Ground state of 17 particles with the Riesz repulsion 1/r² in a 2D Mexican-hat trap

17 identical classical particles move in 2 dimensions, each with the energy U = ρ⁴/4 − ρ²/2 at distance ρ from the centre. Each of the 136 pairs adds v = 1/r², with r the straight-line distance. Enclose the lowest energy E₀ over all configurations.

Bounds, including the cost of any other n, are rounded outwards (lower ones down, upper ones up). Gaps come from the printed bounds.

The tangent in r² at r = 2.24 gives v ≥ 0.39859 − 0.03972r² (rounded outwards). As Σ_pairs r² ≤ 17 Σρ², each particle is left with U − 0.67524ρ² ≥ −1.3812, and E₀ ≥ 30.7. A regular 17-gon at ρ = 1.81 has the distances 0.665, 1.308, 1.906, 2.439, 2.889, 3.24, 3.482, 3.605. Unrounded, they give v = 2.26, 0.585, 0.275, 0.168, 0.120, 0.0952, 0.0825, 0.0770, with U = 1.0452, so E₀ ≤ 80.1.

The best of 600 numerical descents (one mirror line), with its particles grouped by ρ, and with distances and energies from the unrounded positions:
particles | ρ | azimuths φ (°) | nearest r | ΣU | Σv within
5 | 0.89 to 0.9 | 36 108 180 252 324 | 1.01 to 1.02 | −1.202 | 6.223
12 | 1.8 to 1.9 | 0 30 60 90 120 150 180 210 240 270 300 330 | 0.94 to 0.97 | 14.788 | 20.792
Pairs between rows add 22.752. The total, verified and rounded up, gives E₀ ≤ 63.353.

Let K(x, x′) = Σ_m K_m(ρ, ρ′) cos m(φ − φ′). If each K_m is a positive semidefinite form in a few functions of ρ, then Σ_ij K, with i = j included, is a sum of squares. Subtracting it and sharing the one-body terms among the pairs gives E₀ ≥ 136 min [v − 2K(x, x′) + W(x) + W(x′)] with W = [U − K(x, x)]/16. With functions adapted to the trial configuration above, a semidefinite program picks K at sampled positions, and the minimum is then bounded rigorously on small cells, and far out by the growth of U. Its dual, the relaxed optimum, is a pair distribution that no configuration need have. The table gives its (uncertified) particle count and mean ρ in zones cut midway between the rows above. Gaps are relative to 17a|v′(a)| = 37.3, with a = 0.955 the median nearest distance.
functions for m = 0, 1, … | relaxed optimum | lower bound | gap | seconds
3 2 1 1 | 1.51 at 0.78, 15.49 at 1.68 | 49.4 | 37% | 4.3
4 2 2 2 1 1 | 2.26 at 0.62, 14.74 at 1.71 | 55.86 | 20% | 7.7
5 4 3 3 2 2 1 1 1 1 | 4.22 at 0.83, 12.78 at 1.81 | 62.13 | 3.3% | 8.8
7 5 5 4 4 4 3 3 2 2 2 1 1 1 | 5.07 at 0.9, 11.93 at 1.85 | 63.300 | 0.14% | 15
9 8 7 7 6 6 5 5 4 4 4 3 3 2 2 2 1 1 1 | 5.02 at 0.9, 11.98 at 1.85 | 63.322 | 0.083% | 28

A harmonic costs nothing on a thin ring where its own sum vanishes. On the trial's largest row, the unrounded angles give Σ_ij cos m(φ − φ′) = 0, 6×10⁻⁵, 4×10⁻⁶, 1×10⁻⁸, 0.02, 0, 0.04, 2×10⁻⁷, 5×10⁻⁵, 0.001, 7×10⁻⁸, 143.77, 7×10⁻⁸, 0.004 for m = 1 to 14. Most of the best kernel's gap of 0.031 is lost in passing from sampled positions to whole cells.

The number n of particles with ρ < 1.375 is 5 in the trial and 5.02 in the best kernel's relaxed optimum. Once n is fixed, pairs with two, one or no particles there can have separate minima. For n = 5 a new kernel gives 10 × 0.445652 + 60 × 0.465232 + 66 × 0.468957 ≥ 63.321. One more kernel is made for n = 0 to 4 together and one for n = 6 to 17 together (85 s in all), and each n takes the best bound from any kernel, the earlier ones included:
n | E, at least
0 to 2 | 64.512
3 | 64.122
4 | 63.687
5 | 63.322
6 | 63.537
7 | 63.838
8 to 17 | 64.127
Every ground state thus has n = 5, and any other n costs at least 0.18 more. In all, 63.322 ≤ E₀ ≤ 63.353, a gap of 0.083% against the tangent's 88%.